Solvable potentials from below for a quadratic-plus-cubic potential in two dimensions

(a) A particle in two dimensions has H = −∇² + V with V = 2r³ + r²/4 (ħ²/2m = 1). E₀ < E₁ < … are its levels with angular momentum ℓ = 3. Bound the first levels from below, each by its own solvable potential, and enclose the spacing E₁ − E₀.
(b) As in (a), with V = 9r³ + r²/4.

Bounds are rounded outwards (lower ones down, upper ones up). Percentages and bounds on E₁ − E₀ come from the rounded numbers as printed.

(a) Writing ψ = r³e^(3iθ)f(r) makes f a radial function in 8 dimensions, with ∇²f = f″ + 7f′/r and weight r⁷.

By the min–max principle, V ≥ V₀ + C everywhere puts each level at least C above the matching level of V₀. The best V₀ can differ for each n.

Level n = 0. The harmonic potential V₀ = 169r²/36 has levels eₙ = (13/6)(4n + 8). Since
  V − V₀ + 49/15 = 2r³ − 40r²/9 + 49/15 = (r − 3/2)²(2r + 41/36) + (5/12)(r − 13/10)² ≥ 0
min–max gives E₀ ≥ 52/3 − 49/15 = 211/15.

Level n = 1. The harmonic potential V₀ = 49r²/9 has levels eₙ = (7/3)(4n + 8). Since
  V − V₀ + 21/4 = 2r³ − 187r²/36 + 21/4 = (r − 7/4)²(2r + 33/20) + (7/45)(r − 9/8)² ≥ 0
min–max gives E₁ ≥ 28 − 21/4 = 91/4.

Level n = 2. The harmonic potential V₀ = 25r²/4 has levels eₙ = (5/2)(4n + 8). Since
  V − V₀ + 8 = 2r³ − 6r² + 8 = (r − 2)²(2r + 2) ≥ 0
min–max gives E₂ ≥ 40 − 8 = 32.

Upper bounds. The eigenvalues of H on any two-dimensional subspace, its Ritz values, lie above E₀ and E₁ in turn. Take φ = r⁴ e^(−6r) and the orthogonal χ = (r − 4/3)φ. Matrix elements are taken as (g, Hh) = ∫(g′h′ + Vgh). Averaging over the normalized φ², ⟨rⁿ⁺¹⟩/⟨rⁿ⟩ = (n + 16)/12, so ⟨1/r²⟩ = 24/35, ⟨1/r⟩ = 4/5, ⟨r⟩ = 4/3, ⟨r²⟩ = 17/9, ⟨r³⟩ = 17/6, ⟨r⁴⟩ = 323/72 and ⟨r⁵⟩ = 1615/216. Then
  (φ, Hφ) = ⟨2r³ + r²/4 + 36 − 48/r + 16/r²⟩ = 17/3 + 17/36 + 36 − 192/5 + 384/35 = 3707/252
  (φ, Hχ) = ⟨2r⁴ − 29r³/12 − r²/3 + 36r − 102 + 84/r − 64/(3r²)⟩ = 323/36 − 493/72 − 17/27 + 48 − 102 + 336/5 − 512/35 = 101/1512
  (χ, Hχ) = ⟨2r⁵ − 61r⁴/12 + 26r³/9 + 328r²/9 − 156r + 233 − 416/(3r) + 256/(9r²)⟩ = 1615/108 − 19703/864 + 221/27 + 5576/81 − 208 + 233 − 1664/15 + 2048/105 = 49813/18144
  ‖χ‖² = ⟨r² − 8r/3 + 16/9⟩ = 17/9 − 32/9 + 16/9 = 1/9
The Ritz values solve (E − 3707/252)(E − 49813/2016) = 10201/254016, so E₀ ≤ 79469/4032 − √((6719/1344)² + 10201/254016) < 14.71 and E₁ ≤ 79469/4032 + √((6719/1344)² + 10201/254016) < 24.72.

So 14.06 ≤ E₀ ≤ 14.71 and 22.75 ≤ E₁ ≤ 24.72, which gives 8.04 ≤ E₁ − E₀ ≤ 10.66. Numerically (not certified) the levels are 14.577, 24.126 and 34.252, so the lower bounds 14.06, 22.75 and 32.00 miss by 5.4%, 14% and 24% of the first spacing.

(b) Level n = 0. The harmonic potential V₀ = 121r²/9 has levels eₙ = (11/3)(4n + 8). Since
  V − V₀ + 17/4 = 9r³ − 475r²/36 + 17/4 = (r − 1)²(9r + 25/8) + (121/72)(r − 9/11)² ≥ 0
min–max gives E₀ ≥ 88/3 − 17/4 = 301/12.

Level n = 1. The harmonic potential V₀ = 16r² has levels eₙ = 4(4n + 8). Since
  V − V₀ + 43/6 = 9r³ − 63r²/4 + 43/6 = (r − 7/6)²(9r + 21/4) + 1/48 ≥ 0
min–max gives E₁ ≥ 48 − 43/6 = 245/6.

Level n = 2. The harmonic potential V₀ = 81r²/4 has levels eₙ = (9/2)(4n + 8). Since
  V − V₀ + 59/4 = 9r³ − 20r² + 59/4 = 9r(r − 3/2)² + 7(r − 81/56)² + 47/448 ≥ 0
min–max gives E₂ ≥ 72 − 59/4 = 229/4.

Upper bounds. Take φ = r⁵ e^(−9r) and the orthogonal χ = (r − 1)φ. Averaging over the normalized φ², ⟨rⁿ⁺¹⟩/⟨rⁿ⟩ = (n + 18)/18, so ⟨1/r²⟩ = 81/68, ⟨1/r⟩ = 18/17, ⟨r⟩ = 1, ⟨r²⟩ = 19/18, ⟨r³⟩ = 95/81, ⟨r⁴⟩ = 665/486 and ⟨r⁵⟩ = 7315/4374. Then
  (φ, Hφ) = ⟨9r³ + r²/4 + 81 − 90/r + 25/r²⟩ = 95/9 + 19/72 + 81 − 1620/17 + 2025/68 = 32197/1224
  (φ, Hχ) = ⟨9r⁴ − 35r³/4 − r²/4 + 81r − 180 + 120/r − 25/r²⟩ = 665/54 − 3325/324 − 19/72 + 81 − 180 + 2160/17 − 2025/68 = 749/11016
  (χ, Hχ) = ⟨9r⁵ − 71r⁴/4 + 17r³/2 + 325r²/4 − 270r + 315 − 150/r + 25/r²⟩ = 7315/486 − 47215/1944 + 1615/162 + 6175/72 − 270 + 315 − 2700/17 + 2025/68 = 6755/2754
  ‖χ‖² = ⟨r² − 2r + 1⟩ = 19/18 − 2 + 1 = 1/18
The Ritz values solve (E − 32197/1224)(E − 6755/153) = 561001/6741792, so E₀ ≤ 86237/2448 − √((2427/272)² + 561001/6741792) < 26.4 and E₁ ≤ 86237/2448 + √((2427/272)² + 561001/6741792) < 44.2.

So 25.0 ≤ E₀ ≤ 26.4 and 40.8 ≤ E₁ ≤ 44.2, which gives 14.4 ≤ E₁ − E₀ ≤ 19.2. Numerically (not certified) the levels are 26.01, 43.23 and 61.51, so the lower bounds 25.0, 40.8 and 57.2 miss by 5.9%, 14% and 25% of the first spacing.